Order of two Bloch levels at Γ in a tetragonal lattice with space group P4₂bc

A particle in the infinite continuum has H = −∇² + V, with

V = −1.5 C₁ − 0.5 C₂ + 0.3 C₃
C₁ = cos x cos y sin 2z
C₂ = cos 2x cos z − cos 2y cos z
C₃ = sin 2x sin y − sin x sin 2y

The coordinates are the phases bᵢ·r of the cell's reciprocal basis, so ∇² = ∂x² + ∂y² + 0.25∂z², with energies in units of ħ²b₁²/2m. Reciprocal vectors G = (h, j, l) have integer entries, and |G|² = h² + j² + 0.25l².

At Bloch vector k = (0, 0, 0), sector A is even under (x, y, z) → (y + π, x + π, z + π), and odd under (−y + π, −x + π, z + π). Sector B is odd under (−y + π, −x + π, z + π) and (x + π, −y + π, z). Bound their lowest levels, E_A and E_B, and Δ = E_B − E_A.

Bounds are rounded outwards (lower ones down, upper ones up), and each term in a sum's upper bound is rounded up. Percentages, and bounds on Δ for this V, come from the printed numbers.

Term by term V ≥ −(1.5×1 + 0.5×2 + 0.3×2) = −3.1, and subdividing the cell proves V ≥ v = −1.54.

Sector A has symmetrized waves of kinetic energy 1, 1.25, 1.25, …, of which twelve are needed.

function | kinetic energy t | mean square
f₁ = sin x − sin y | 1 | 1
f₂ = sin x cos z + sin y cos z | 1.25 | 1/2
f₃ = sin(x + y) | 2 | 1/2
f₄ = sin 2x + sin 2y | 4 | 1
f₅ = sin(2x + y) cos z + sin(x + 2y) cos z | 5.25 | 1/2
f₆ = sin(2x − y) cos z − sin(x − 2y) cos z | 5.25 | 1/2
f₇ = sin(2x + y) sin 2z − sin(x + 2y) sin 2z | 6 | 1/2
f₈ = sin(2x − y) sin 2z + sin(x − 2y) sin 2z | 6 | 1/2
f₉ = sin(2x + 2y) | 8 | 1/2
f₁₀ = sin 3x cos z + sin 3y cos z | 9.25 | 1/2
f₁₁ = sin(3x + y) + sin(x + 3y) | 10 | 1
f₁₂ = sin(3x − y) − sin(x − 3y) | 10 | 1

C₁f₁ = (1/4) f₇ + (1/4) f₈
C₂f₁ = −(1/2) f₂ − (1/2) f₅ + (1/2) f₆ + (1/2) f₁₀
C₃f₁ = (1/2) f₃ − (1/2) f₄ + (1/2) f₉ − (1/4) f₁₁ + (1/4) f₁₂
Vf₁ = 0.25 f₂ + 0.15 f₃ − 0.15 f₄ + 0.25 f₅ − 0.25 f₆ − 0.375 f₇ − 0.375 f₈ + 0.15 f₉ − 0.25 f₁₀ − 0.075 f₁₁ + 0.075 f₁₂

So f₁ has energy θ = 1, and squared couplings (after normalization) w₂ = 0.25²/2 = 0.03125, w₃ = 0.15²/2 = 0.01125, w₄ = 0.15² = 0.0225, w₅ = 0.25²/2 = 0.03125, w₆ = 0.25²/2 = 0.03125, w₇ = 0.375²/2 = 0.0703125, w₈ = 0.375²/2 = 0.0703125, w₉ = 0.15²/2 = 0.01125, w₁₀ = 0.25²/2 = 0.03125, w₁₁ = 0.075² = 0.005625 and w₁₂ = 0.075² = 0.005625. Orthogonal to f₁, H ≥ t + v ≥ 1.25 − 1.54 = −0.29. By the Schur complement, any E below −0.29 with Σ w/(t + v − E) ≤ θ − E is a lower bound. At E = −0.32 the sum is 0.03125/0.03 + 0.01125/0.78 + 0.0225/2.78 + 0.0625/4.03 + 0.140625/4.78 + 0.01125/6.78 + 0.03125/8.03 + 0.01125/8.78 ≤ 1.042 + 0.015 + 0.009 + 0.016 + 0.030 + 0.002 + 0.004 + 0.002 = 1.120, and θ − E = 1.32, so E_A ≥ −0.32. Temple's inequality gives nothing from f₁, since −0.29, the bound on the sector's second level, doesn't exceed θ. V averages 0 in f₂, so f₁ + u f₂ has energy (1 + 0.25 u + 0.625 u²)/(1 + 0.5 u²), and u = −0.73 gives E_A ≤ 0.91.

Sector B starts at t = 1, 1.25, 1.25, …, of which seven are needed.

function | t | mean square
g₁ = cos x + cos y | 1 | 1
g₂ = cos x cos z − cos y cos z | 1.25 | 1/2
g₃ = cos x sin 2z + cos y sin 2z | 2 | 1/2
g₄ = cos 2x cos y cos z − cos x cos 2y cos z | 5.25 | 1/4
g₅ = cos 2x cos y sin 2z + cos x cos 2y sin 2z | 6 | 1/4
g₆ = cos 3x cos z − cos 3y cos z | 9.25 | 1/2
g₇ = sin 3x sin y − sin x sin 3y | 10 | 1/2

C₁g₁ = (1/2) g₃ + (1/2) g₅
C₂g₁ = (1/2) g₂ + g₄ + (1/2) g₆
C₃g₁ = (1/2) g₇
Vg₁ = −0.25 g₂ − 0.75 g₃ − 0.5 g₄ − 0.75 g₅ − 0.25 g₆ + 0.15 g₇

Here θ = 1, and w₂ = 0.25²/2 = 0.03125, w₃ = 0.75²/2 = 0.28125, w₄ = 0.5²/4 = 0.0625, w₅ = 0.75²/4 = 0.140625, w₆ = 0.25²/2 = 0.03125 and w₇ = 0.15²/2 = 0.01125. E must stay below 1.25 − 1.54 = −0.29. At E = −0.33 the sum is 0.03125/0.04 + 0.28125/0.79 + 0.0625/4.04 + 0.140625/4.79 + 0.03125/8.04 + 0.01125/8.79 ≤ 0.782 + 0.357 + 0.016 + 0.030 + 0.004 + 0.002 = 1.191, and θ − E = 1.33, so E_B ≥ −0.33. Temple fails, as −0.29 ≤ θ. V averages 0 in g₃, so g₁ + u g₃ has energy (1 − 0.75 u + u²)/(1 + 0.5 u²), and u = 0.61 gives E_B ≤ 0.78.

So far −1.24 ≤ Δ ≤ 1.1, which leaves the order open. Now let P project on a sector's n functions of least kinetic energy, listed above or not. Ritz's upper bound ignores the rest. Schur's lower bound keeps the couplings to them, but lowers V to −1.54 among them. Aronszajn's lowers W = V + 1.54 ≥ 0 to WP(PWP)⁻¹PW, and also bounds the second level, which Temple's inequality needs.

sector | n | Ritz (upper) | Schur | Aronszajn | Temple | (upper − best lower)/splitting | time
A | 1 | 1.00 | −0.32 | −0.30 | no bound | 655% | 5 ms
A | 3 | 0.91 | 0.42 | 0.44 | no bound | 237% | 5 ms
A | 8 | 0.898 | 0.811 | 0.816 | −0.275 | 41% | 6 ms
A | 23 | 0.887 | 0.816 | 0.821 | −0.115 | 33% | 10 ms
A | 55 | 0.8405 | 0.8349 | 0.8350 | 0.7167 | 2.8% | 19 ms
A | 123 | 0.836030 | 0.835938 | 0.835939 | 0.831742 | 0.046% | 56 ms
A | 227 | 0.8359476 | 0.8359457 | 0.8359457 | 0.8358227 | 0.00096% | 0.2 s
B | 1 | 1.00 | −0.33 | −0.30 | no bound | 655% | 5 ms
B | 3 | 0.80 | 0.10 | 0.24 | no bound | 282% | 4 ms
B | 7 | 0.701 | 0.596 | 0.610 | −8.851 | 46% | 3 ms
B | 16 | 0.676 | 0.625 | 0.628 | −1.594 | 24% | 6 ms
B | 36 | 0.6386 | 0.6373 | 0.6373 | 0.5641 | 0.66% | 11 ms
B | 80 | 0.637575 | 0.637527 | 0.637528 | 0.632008 | 0.024% | 21 ms
B | 181 | 0.63753157 | 0.63753152 | 0.63753152 | 0.63752226 | 2.5×10⁻⁵% | 67 ms

Hence −0.19841608 ≤ Δ ≤ −0.19841413, and B is lower. Among all the levels at this k (uncertified), E_A is shared by bands 9 and 10 and E_B is band 5.

First-order perturbation theory gives Δ = 0, missing the splitting. Second order gives 1 − 0.03125/0.25 − 0.01125/1 − 0.0225/3 − 0.0625/4.25 − 0.140625/5 − 0.01125/7 − 0.03125/8.25 − 0.01125/9 ≈ 0.807 for A, which is provably too low, by about 15% of |Δ|. For B it gives 1 − 0.03125/0.25 − 0.28125/1 − 0.0625/4.25 − 0.140625/5 − 0.03125/8.25 − 0.01125/9 ≈ 0.546, which is provably too low, by about 46% of |Δ|.

By Hellmann–Feynman, ⟨C⟩ is a level's slope in that term's amplitude. Every term has mean 0 in f₁ and g₁. The means in the converged states are uncertified, and the last column is proved.

term | mean in state A | in state B | Δ without the term
C₁ | 0.04 | 0.29 | [0.0110, 0.0111]
C₂ | 0.40 | 0.30 | [−0.218, −0.217]
C₃ | −0.12 | −0.05 | [−0.210, −0.209]

Removing C₁ reverses the order.